An off-centre donor in a parabolic dot and a magnetic field

The confinement has ω_x = 2, ω_y = 2 and ω_z = 4, and B = 1 lies along z. In effective atomic units and without spin, H = ½(p + A)² + 2(x − 1)² + 2y² + 8z² − 1/r, with A = (−½y, ½x, 0). Enclose E, the lowest level with odd parity under z → −z, in the 3D continuum.

Bounds, including intermediate ones, are rounded outwards (lower ones down, upper ones up). Gaps and percentages come from the printed numbers.

Expanded, H = H₀ − 1/r with H₀ = ½p² + 2.125ρ² + 8z² − 4x + ½L_z + 2, where ρ² = x² + y². Its normal modes have Ω⁴ − 9Ω² + 16 = 0, or Ω = 1.562 and 2.562; Ω = 4 along z, with one quantum of 4 for the odd parity. So its spectrum in the sector starts at E₀ ≈ 8.062.

By the diamagnetic inequality in the half-space z > 0, 0.08(p + A)² − 1/r ≥ −0.125/0.16. The rest of H is at least 7.3796, so E ≥ 6.5983. Giving 0.08p² to the attraction puts its level n = 2 at −0.125/0.16. Then H₀ − 0.08p² has Ω⁴ − 7.64Ω² + 11.0224 = 0, or Ω = 1.3894 and 2.3894; Ω = 3.6661 along z, with one quantum of 3.6661 for the odd parity; and a classical minimum of −2/83, so it's at least 7.3644. Together, E ≥ 6.5831. From above, the trial function r e^(−λr) with nℓ, m = 2p, 0 has ⟨H⟩ = 0.5λ² − 0.5λ + 2 + 42.375/λ², and λ = 3.2 gives E ≤ 9.6582.

To prove E ≥ ε, show that H − ε has no negative eigenvalue. For a share t of the kinetic energy, write H − ε = [t(p² + λ²)/2 − 1/r] + W. The bracket is diagonal in the Sturmians, which are Coulomb functions with the common exponent λ and ⟨1/r⟩ = 1. Its entries are tλn − 1, with n = radial nodes + ℓ + 1, so only the first few are negative. If W ≥ 0, then W ≥ WP(PWP)⁻¹PW for any projector P (Aronszajn), and with P on a few Sturmians that leaves a finite matrix. For one function φ, with w = ⟨s, Wφ⟩ on each Sturmian s, the determinant changes sign, so that one negative eigenvalue is lifted, if ⟨φ, Wφ⟩ + Σw²/(tλn − 1) < 0. Sturmians left out of a table have w = 0.

Take t = 0.112, λ = 3.5 and ε = 6.89. Then H₀ − 0.056p² has Ω⁴ − 8.048Ω² + 12.4186 = 0, or Ω = 1.44268 and 2.44268; Ω = 3.76935 along z, with one quantum of 3.76935 for the odd parity; and a classical minimum of −14/881, so it's at least 7.5808. That is at least ε + tλ²/2 = 7.576, so W ≥ 0. For the single Sturmian φ with nℓ, m = 2p, 0, which L_z annihilates,
  Wφ = [6.216/r − 11.015 + 2.125ρ² + 8z² − 4x]φ.
The table has each operator's element between s and φ at λ = 1. By scaling, w is their sum with the weights −11.015/3.5 ≈ −3.1471, 2.125/3.5³ ≈ 0.049563, 8/3.5³ ≈ 0.18659 and −4/3.5² ≈ −0.32653, plus 6.216 for s = φ.
s (nℓ, m) | overlap | ρ² | z² | x | w | tλn − 1 | w²/(tλn − 1)
2p, 0 | 2 | 6 | 9 | 0 | 1.898 | −0.216 | −16.68
3p, 0 | −1 | −9 | −27/2 | 0 | 0.1821 | 0.176 | 0.1884
3d, 1 | 0 | 0 | 0 | −3√2/2 | 0.6927 | 0.176 | 2.726
3d, −1 | 0 | 0 | 0 | 3√2/2 | −0.6927 | 0.176 | 2.726
4p, 0 | 0 | 9√10/5 | 27√10/10 | 0 | 1.875 | 0.568 | 6.189
4d, 1 | 0 | 0 | 0 | √3/2 | −0.2828 | 0.568 | 0.1408
4d, −1 | 0 | 0 | 0 | −√3/2 | 0.2828 | 0.568 | 0.1408
4f, 0 | 0 | −12√10/5 | 12√10/5 | 0 | 1.040 | 0.568 | 1.904
5p, 0 | 0 | −3√5/5 | −9√5/10 | 0 | −0.4420 | 0.96 | 0.2035
5f, 0 | 0 | 6√5/5 | −6√5/5 | 0 | −0.3677 | 0.96 | 0.1408
The last column and ⟨φ, Wφ⟩ = 1.898 add up to −0.42 < 0. That lifts the bracket's only negative entry, so E ≥ 6.89.

Now P takes all Sturmians with n ≤ N. The upper bound is Rayleigh–Ritz's in the same shells, with its own λ, and both are checked in interval arithmetic.
N | functions | λ | t | lower | upper | gap/binding | seconds, given λ
2 | 1 | 3.5 | 0.112 | 6.89 | 9.8 | 3.2 | 0.02
3 | 4 | 5 | 0.065 | 6.97 | 8.7 | 1.9 | 0.02
4 | 10 | 4 | 0.083 | 7.044 | 7.94 | 0.98 | 0.02
6 | 35 | 5 | 0.0565 | 7.112 | 7.35 | 0.26 | 0.04
8 | 84 | 5 | 0.0553 | 7.1368 | 7.181 | 0.048 | 0.09
11 | 220 | 6 | 0.04138 | 7.14245 | 7.1450 | 0.0028 | 0.5
15 | 560 | 6 | 0.04137 | 7.142942 | 7.142981 | 4.2e-5 | 7
With E₀ ≈ 8.0615528, the binding energy obeys 0.918571 ≤ E₀ − E ≤ 0.918611, and relative gaps use its lower end. The earlier lower bounds fall short of the best upper one by 59% (diamagnetic inequality), 61% (shared kinetic energy) and 28% (one-function projection).

Keeping only the lowest angular momenta, at N = 11 and the same λ, with t searched afresh:
max ℓ | its weight in ψ at N = 15 (uncertified) | lower | upper
1 | 0.3891 | 6.79 | 9.0
2 | 0.3038 | 6.99 | 8.3
3 | 0.1781 | 7.084 | 7.73
4 | 0.0801 | 7.117 | 7.44
5 | 0.0319 | 7.133 | 7.29

The best Ritz function's moments (uncertified), with the first trial's in brackets, are ⟨1/r⟩ ≈ 0.976 (1.60), ⟨x²⟩ ≈ 0.968 (0.146), ⟨y²⟩ ≈ 0.224 (0.146), ⟨z²⟩ ≈ 0.365 (0.439), ⟨x⟩ ≈ 0.848 (0) and ⟨L_z⟩ ≈ −0.361 (0).

Other levels, bounded the same way:
sector | level | lower | upper | level − E ≥ | ≤
even in z | 1 | 2.88169 | 2.88175 | −4.26130 | −4.26119

The sector's lowest level of H + gx is concave in g, and its slope is the mean ⟨x⟩. So the chords between lower bounds at ±g and E ≤ 7.142981 enclose that mean.
g | lower at g | lower at −g | mean ≥ | ≤
1 | 7.864288 | 6.156860 | 0.72 | 0.99
0.1 | 7.226412 | 7.056041 | 0.834 | 0.870
0.01 | 7.151422 | 7.134436 | 0.844 | 0.855